Casimir bounds for Cr₁₂ as a triangulated polyhedron with 12 vertices

All 12 sites are Cr³⁺ (s = 3/2). H = Σ J Sᵢ·Sⱼ over 30 bonds (model values, cm⁻¹):
J = 10 on the path 1–2–…–12, 1–3, 1–5, 1–6, 2–4, 2–5, 3–6, 4–6, 4–10, 4–11, 5–7, 5–10, 6–11, 7–9, 7–10, 7–11, 8–11, 8–12, 9–12, 10–12
Bound E₀, the lowest of its 1.7×10⁷ energies, by splitting H into solvable pieces.

Bounds are rounded outwards (lower ones down, upper ones up). Gaps, the slack and its shares come from the printed numbers.

If H is a sum of pieces, E₀ is at least the sum of their lowest eigenvalues. S(A) sums the spins on the sites A, so S(A)² = Σ s(s+1) + 2Σ Sᵢ·Sⱼ. Two such spins of sizes a and b, coupled to c (written a ⊗ b → c), have S(A)·S(B) = [c(c+1) − a(a+1) − b(b+1)]/2. Images are under the 12 symmetries generated by (1 3)(4 5)(7 11)(9 12), (2 3)(5 6)(8 9)(10 11) and (1 8 3 12 2 9)(4 10 5 7 6 11).

Minimizing each bond, E₀ ≥ −30×10×(3/2)×(3/2 + 1) = −1125. That would need S₄·S(2,3,5,6,10,11) = −6×3.75 = −22.5, below its minimum −15.

A star is a site with some of its neighbours. A linear program shares the couplings among stars:
  5 S₄·S(2,3,5,6,10,11) ≥ −5×(3/2)×(9 + 1) = −75 [6 images]
  5 S₁·S(2,3,5,6) ≥ −5×(3/2)×(6 + 1) = −52.5 [6 images]
Pairs in several pieces get their full J: 2×5 = 10 on 1–2, 1–5, 4–5, 4–10 (and pairs equivalent by symmetry). So E₀ ≥ −6×75 − 6×52.5 = −765. No weights do better: ⟨Sᵢ·Sⱼ⟩ = −2.25 on 1–2, 4–5, 4–10; −3 on 1–5 (and images) obeys all such inequalities at this energy. But it makes S(1,2,5)² = 11.25 + 2×(−2.25 − 2×3) = −5.25, below its minimum 0.75.

Adding triangles:
  5 S(1,2,5)² ≥ 5×(1/2)×(3/2) = 3.75; likewise S(1,3,6)², S(2,3,4)², S(7,8,9)², S(8,11,12)² and S(9,10,12)²
  2.5 S(4,5,6)² ≥ 2.5×(1/2)×(3/2) = 1.875; likewise S(7,10,11)²
  2.5 S(4,5,10)² ≥ 2.5×(1/2)×(3/2) = 1.875; likewise S(4,6,11)², S(4,10,11)², S(5,6,7)², S(5,7,10)² and S(6,7,11)²
Pairs in several pieces get their full J: 2×5 = 10 on 4–5, 4–10 (and pairs equivalent by symmetry). Subtract the squares' s(s+1) terms, 150×3.75 = 562.5. So E₀ ≥ 6×3.75 + 2×1.875 + 6×1.875 − 562.5 = −525. Bicliques such as S(1,4)·S(2,3,5,6) gain nothing.

S(A)², S(B)² and S(A)·S(B) commute, so mixed pieces are solvable too, bonded or not:
  (37/10) S₄·S(2,3,5,6,10,11) + (11/20) S(2,3,5,6,10,11)² is least at 3/2 ⊗ 5 → 7/2: (37/10)×(−9) + (11/20)×30 = −84/5 [6 images]
  −(1/20) S(1,2,3)·S(4,10,11) + (3/20) S(1,2,3)² + (1/10) S(4,10,11)² is least at 1/2 ⊗ 1/2 → 1: −(1/20)×(1/4) + (3/20)×(3/4) + (1/10)×(3/4) = 7/40 [6 images]
  −(1/5) S(1,2,5)·S(7,8,11) + (1/8) S(1,2,5)² + (1/20) S(7,8,11)² is least at 7/2 ⊗ 9/2 → 8: −(1/5)×(63/4) + (1/8)×(63/4) + (1/20)×(99/4) = 9/160 [12 images]
  −(3/5) S₄·S(1,5,7,8,12) + (1/10) S(1,5,7,8,12)² is least at 3/2 ⊗ 9/2 → 6: −(3/5)×(27/4) + (1/10)×(99/4) = −63/40 [12 images]
  (59/20) S₁·S(2,3,5,6) + (3/5) S(2,3,5,6)² is least at 3/2 ⊗ 3 → 3/2: (59/20)×(−6) + (3/5)×12 = −21/2 [6 images]
  −(15/4) S₁·S₄ ≥ −(15/4)×(3/2)×(3/2) = −135/16; likewise S₂·S₆, S₃·S₅, S₇·S₁₂, S₈·S₁₀ and S₉·S₁₁
  −(9/10) S₁·S₇ ≥ −(9/10)×(3/2)×(3/2) = −81/40; likewise S₂·S₁₀, S₃·S₁₁, S₄·S₁₂, S₅·S₉ and S₆·S₈
  −(6/5) S₄·S₇ ≥ −(6/5)×(3/2)×(3/2) = −27/10; likewise S₅·S₁₁ and S₆·S₁₀
Pairs in several pieces get their full J: 2×59/20 + 6/5 + 11/10 + 3×3/10 + 2×1/4 + 2×1/5 = 10 on 1–2; 2×6/5 + 2×11/10 + 2×1/5 − 1/20 − 2×3/5 − 15/4 = 0 on 1–4; 37/10 + 59/20 + 6/5 + 11/10 + 2×1/4 + 2×1/5 + 2×1/10 − 1/20 = 10 on 1–5; 2×11/10 + 2×1/5 − 2×1/20 − 2×1/5 − 2×3/5 − 9/10 = 0 on 1–7; 2×1/5 − 2×1/5 = 0 on 1–8; 11/10 + 2×1/5 − 2×1/20 − 4×1/5 − 3/5 = 0 on 1–10; 4×1/5 − 4×1/5 = 0 on 1–12; 2×37/10 + 6/5 + 2×11/10 + 1/5 + 2×1/10 − 2×3/5 = 10 on 4–5; 4×11/10 − 4×1/5 − 4×3/5 − 6/5 = 0 on 4–7; 2×37/10 + 2×11/10 + 4×1/5 − 2×1/5 = 10 on 4–10 (and pairs equivalent by symmetry). Subtract the squares' s(s+1) terms, 51×(15/4) = 765/4. So E₀ ≥ −6×84/5 + 6×7/40 + 12×9/160 − 12×63/40 − 6×21/2 − 6×135/16 − 6×81/40 − 3×27/10 − 765/4 = −4431/10.

Any state's mean energy bounds E₀ from above. A collinear state with 2, 6, 8, 10 down frustrates 1–3, 1–5, 3–4, 4–5, 4–11, 5–7, 7–9, 7–11, 9–12, 11–12 and gives −20×22.5 + 10×22.5 = −225. In a coupled state Sᵢ acts as gᵢS(A) (projection theorem), with g = 1 at first. Joining A to B adds the energy K times the product S(A)·S(B), where K = Σ J gᵢgⱼ over the bonds between them:
  Align S(1,4,7,12) to 6: g = 1/4.
  Align S(2,6,8,10) to 6: g = 1/4.
  Align S(3,5,9,11) to 6: g = 1/4.
  S(1,4,7,12) with S(3,5,9,11), 6 ⊗ 6 → 6: product (42 − 42 − 42)/2 = −21, K = 10×10×(1/4)×(1/4) = 6.25, energy −131.25; g scales by 1/2 and 1/2.
  S(1,3,4,5,7,9,11,12) with S(2,6,8,10), 6 ⊗ 6 → 0: product (0 − 42 − 42)/2 = −42, K = 20×10×(1/8)×(1/4) = 6.25, energy −262.5.
So E₀ ≤ −131.25 − 262.5 = −393.75, with S = 0.

method | certified E₀ | relative gap to −413.69
30 bonds | ≥ −1125.00 | 172%
+ 408 stars | ≥ −765.00 | 85%
+ 22 triangles | ≥ −525.00 | 27%
+ 102 bicliques | ≥ −525.00 | 27%
57 pieces as above | ≥ −443.10 | 7.1%
best mixed pieces found on pairs, ≤ 6 connected sites, stars or bicliques (0.1 s) | ≥ −440.51 | 6.5%
SDP, ⟨O†O⟩ ≥ 0 for O linear in the spins (10 moments, <0.1 s) | ≥ −562.51 | 36%
SDP, O quadratic (232 moments, 0.3 s) | ≥ −419.37 | 1.4%
collinear | ≤ −225.00 | 46%
coupled | ≤ −393.75 | 4.8%
matrix-product state (80 multiplets kept, S = 0, 3 s) | ≤ −413.69 | 0

Uncertified ⟨Sᵢ·Sⱼ⟩, averaged over images, in the matrix-product state (coupled state in brackets): −1.51 (−1.31) on 1–2, −1.39 (−1.31) on 1–5, −1.31 (−1.31) on 4–5, −1.29 (−1.31) on 4–10. The last split's slack, −413.69 + 443.1 = 29.41, divides among its pieces by how far their means in that state (from unrounded correlations) exceed their minima:
piece | mean | minimum | share with images
−0.6 S₄·S(1,5,7,8,12) + 0.1 S(1,5,7,8,12)² | −0.98 | −1.575 | 24%
−0.2 S(1,2,5)·S(7,8,11) + 0.125 S(1,2,5)² + 0.05 S(7,8,11)² | 0.56 | 9/160 | 21%
2.95 S₁·S(2,3,5,6) + 0.6 S(2,3,5,6)² | −9.61 | −10.5 | 18%
3.7 S₄·S(2,3,5,6,10,11) + 0.55 S(2,3,5,6,10,11)² | −16.18 | −16.8 | 13%
−0.05 S(1,2,3)·S(4,10,11) + 0.15 S(1,2,3)² + 0.1 S(4,10,11)² | 0.71 | 0.175 | 11%
−0.9 S₁·S₇ | −1.73 | −2.025 | 6%
−3.75 S₁·S₄ | −8.19 | −8.4375 | 5%
−1.2 S₄·S₇ | −2.47 | −2.7 | 2%